A static Holstein distortion of the attractive Hubbard model on the two-leg ladder at n = 1

Spin-½ electrons move on an infinite one-dimensional lattice with sites A, B, C and D in each cell. Each cell's bonds, with the far end's cell offset in brackets, are of two types:
  α (legs): A–C, B–D, C–A(1), D–B(1), with t = 1
  β (rungs): A–B, C–D, with t = 1.5
Each site has three bonds.

  H = −Σ_bonds t T_ij + Σ_sites (U/2) q_i²,

with T_ij = Σ_σ (c†_iσ c_jσ + h.c.) and q_i = n_i − 1. Here U = −2. There is n = 1 electron per site, and e is the ground-state energy per site. A static distortion adds u n_i to H on A and D, and subtracts it on B and C, at an elastic cost Ku² per site, with |u| ≤ 4. For which K does the minimum of Φ = e(u) + Ku² provably lie at u ≠ 0, and where?

Bounds on e, Φ and |u| are rounded outwards (lower ones down, upper ones up), and the limits on K down. Gaps come from the printed numbers.

Lower bounds come from Anderson's argument. In a symmetry-averaged state equivalent terms have equal means, so one cell of H − μ Σ q_i has the same mean as any cluster operator h with the same total coefficient for each type of term. That mean is at least the lowest level of h over all particle numbers. All sites are equivalent. At u ≠ 0 only the symmetries that keep the distortion count, so some types split. The coefficients are optimized on the sites A0 C0 D0 A1, and then on A0 B0 C0 D0 A1 B1 C1 D1, there with T_ij and S_i·S_j allowed on further pairs (S_i the spin at i), in 9 s a point. Sites are named by position, so B1 is site B of cell 1. Upper bounds are from matrix-product states of bond dimension up to 56. The gap between the two is given relative to the energy 1.2075 that the undistorted trial state gains over uncorrelated sites, filled at random so as to minimize just the on-site terms. At u = 0 these have energy −1.0000.

At u = 0, with sites numbered from 1 as listed, the coefficients on four sites round to
  h = −4(T_12 + T_24)/2 − 3 T_23 − 4 q_2².
With 0, 1, 2, … electrons the lowest levels are about −4.00, −6.58, −10.485, −10.485, −10.485, −10.485, −10.485, −6.58, −4.00. The proved minimum gives e ≥ −10.4853/4 ≥ −2.6214.

At u = 2, the coefficients on four sites, at μ = 2.19, round to
  h = −4(T_12 + T_24)/2 − 3 T_23 − 2 q_3² − 2 q_2² − 0.38 q_3 − 8.38 q_2.
The levels are about 4.76, −3.50, −14.772, −14.772, −14.772, −14.761, −14.761, −13.69, −12.76. The proved minimum gives e ≥ −14.7716/4 = −3.6929. A separate certificate, not shown, has less rounded coefficients, and its own minimum over all particle numbers gives −3.6928.

The table's other lower bounds, including all those on 8 sites, come from separate certificates that are not shown. Unless stated otherwise, what follows uses the better lower bound in each row.
u | lower bound, 4 sites | lower bound, 8 sites | upper bound | gap
0 | −2.6214 | −2.3054 | −2.2075 | 8.1%
0.25 | −2.6921 | −2.3655 | – | –
0.5 | −2.7590 | −2.4892 | −2.4640 | 2.1%
1 | −2.9941 | −2.8140 | −2.8063 | 0.64%
1.5 | −3.3174 | −3.1942 | −3.1914 | 0.23%
2 | −3.6928 | −3.6054 | −3.6037 | 0.14%
2.5 | −4.1003 | −4.0362 | −4.0348 | 0.12%
3 | −4.5291 | −4.4806 | −4.4792 | 0.12%
4 | −5.4269 | −5.3968 | – | –

The lattice distorts if some trial state has Φ below the lower bound at u = 0:
  u = 0.5: (−2.3054 + 2.4640)/0.5² proves it for K < 0.634
  u = 1: (−2.3054 + 2.8063)/1² proves it for K < 0.500
  u = 1.5: (−2.3054 + 3.1914)/1.5² proves it for K < 0.393
  u = 2: (−2.3054 + 3.6037)/2² proves it for K < 0.324
  u = 2.5: (−2.3054 + 4.0348)/2.5² proves it for K < 0.276
  u = 3: (−2.3054 + 4.4792)/3² proves it for K < 0.241
So u ≠ 0 for every K < 0.634. The bound from four sites would reach K < 0.253. If the trial energy at u = 0 were exact, the limit would be 1.026.

A symmetry reverses u, and e is concave in u since H is linear in it. So between grid points e lies above the chords of the lower bounds. At K = 0.51 the best trial state has Φ ≤ −2.4640 + 0.51 × 0.5² ≤ −2.3365.
range of u | slope of the chord | Φ is at least | verdict
0 to 0.25 | −0.2404 | −2.3338 | excluded
0.25 to 0.5 | −0.4948 | −2.3619 | possible
0.5 to 1 | −0.6496 | −2.3713 | possible
1 to 1.5 | −0.7604 | −2.3040 | excluded
1.5 to 2 | −0.8224 | −2.0467 | excluded
2 to 2.5 | −0.8616 | −1.5654 | excluded
2.5 to 3 | −0.8888 | −0.8487 | excluded
3 to 4 | −0.9162 | 0.1094 | excluded
Solving for the crossings, and rounding outwards, leaves 0.26 ≤ |u| ≤ 0.9.

At K = 0.35, u = 1 gives Φ ≤ −2.4563, which leaves 0.76 ≤ |u| ≤ 1.26. At K = 1, u = 0.5 gives Φ ≤ −2.2140, which leaves |u| ≤ 0.57. At K = 3, u = 0 gives Φ ≤ −2.2075, which leaves |u| ≤ 0.23.